Ising network of seven spins with a mode that stretches one bond and shortens another

With Pauli matrices X, Y, Z, and no cut-off on the quanta, whose energy is the unit,
H = h + a†a + gV(a + a†), g = 0.4,
h = 0.25(X₁ + X₂ + X₃ + X₄ + X₅ + X₆ + X₇) + 0.25(Z₁Z₂ + Z₂Z₃ + Z₃Z₄ + Z₃Z₅ + Z₃Z₇ + Z₄Z₅ + Z₅Z₆ + Z₆Z₇),
V = Z₄Z₅ − Z₅Z₆.
Enclose the lowest energy E.

Bounds are rounded outwards (lower ones down, upper ones up). Gaps come from the printed numbers.

h has the lowest level −2.236. With |A|² = A†A, dropping |a + gV|² leaves h − 0.16V² ≥ −2.683, where
V² = 2 − 2Z₄Z₆.
The bound ignores the commutators
C = [h, V] = −0.5i(Y₄Z₅ + Z₄Y₅ − Y₅Z₆ − Z₅Y₆),
D = [V, C] = −X₄ − X₆ − 2X₅ + 2Z₄X₅Z₆,
C†C = 1 + 0.5(X₄X₅ − Y₄Y₆ − Z₄Z₆ + X₅X₆).

Eigenstates have ⟨[H, Va]⟩ = ⟨(C − V)a − gV²⟩ = 0. Adding cg times this and its adjoint turns the square into |a + g(1 − c)V − gcC|², and leaves h − g²[(1 + c²)V² − c(1 − c)D + c²C†C]. Its lowest level, a lower bound on E for any c, is at least −2.639 at c = 0.1, −2.629 at 0.15, −2.626 at 0.2, −2.631 at 0.25 and −2.642 at 0.3 (near the best of eleven values tried, 60 ms in all). For c = 0.2 the operator is
h − 0.1664V² + 0.0256D − 0.0064C†C = −0.3392 + 0.25(X₁ + X₂ + X₃ + X₇) + 0.2244(X₄ + X₆) + 0.1988X₅ + 0.25(Z₁Z₂ + Z₂Z₃ + Z₃Z₄ + Z₃Z₅ + Z₃Z₇ + Z₄Z₅ + Z₅Z₆ + Z₆Z₇) − 0.0032(X₄X₅ − Y₄Y₆ + X₅X₆) + 0.336Z₄Z₆ + 0.0512Z₄X₅Z₆.

The adiabatic bound works with the coordinate q = (a + a†)/2 instead. The zero-point energy of an oscillator of frequency κ gives a†a ≥ (1 − κ²)q² − (1 − κ)/2, and what is left can be minimized at each q. The lowest level of h + 0.8qV is concave in q, so it lies above its chords, and its slope is at most 1.6 in size. At q = −1, −0.8, …, 1 it is at least −3.461, −3.159, −2.868, −2.597, −2.373, −2.237, −2.209, −2.291, −2.485, −2.745, −3.033. With κ = 0.35 the worst piece is −1.951 + 1.51q + 0.8775q² − 0.325, at q ≈ −0.860, so E ≥ −2.926. A finer grid gives −2.925 at κ = 0.35, and a coherent state at q = −0.75 gives E ≤ −2.522.

Ritz gives −2.451 with 1 quantum, −2.535 with 2 and −2.5667 with 4. From below, E ≥ x if every 128×128 pivot Fₙ = h + n − x − (n + 1)g²VFₙ₊₁⁻¹V is positive, where a completed square shows Fₙ ≥ n/2 for large n. With that and Ritz at 16 quanta, E is in [−2.5677885, −2.5677884] (0.3 s). Relative to the shift from h's level (≈ 0.332) the gaps are 35% (square), 18% (commutator) and 108% (adiabatic).

uncertified means | h | V² | D | C†C
lowest level at c = 0 | −2.14 | 3.37 | 3.73 | 1.70
at c = 0.2 | −2.13 | 3.42 | 3.17 | 1.65
Ritz state, with ⟨a†a⟩ ≈ 0.44 | −2.05 | 3.47 | 2.03 | 1.62

As g varies, with the lower bounds on the left:
g | square | commutator (c) | adiabatic (κ) | E | coherent state
0.1 | −2.257 | −2.253 (0.25) | −2.312 (0.9) | [−2.249, −2.248] | −2.238
0.2 | −2.326 | −2.310 (0.25) | −2.445 (0.7) | [−2.292, −2.291] | −2.252
0.3 | −2.461 | −2.426 (0.2) | −2.646 (0.5) | [−2.385, −2.384] | −2.317
0.4 | −2.683 | −2.626 (0.2) | −2.925 (0.35) | [−2.568, −2.567] | −2.522
0.6 | −3.411 | −3.325 (0.15) | −3.724 (0.15) | [−3.277, −3.276] | −3.266
0.8 | −4.497 | −4.400 (0.1) | −4.842 (0.1) | [−4.369, −4.368] | −4.364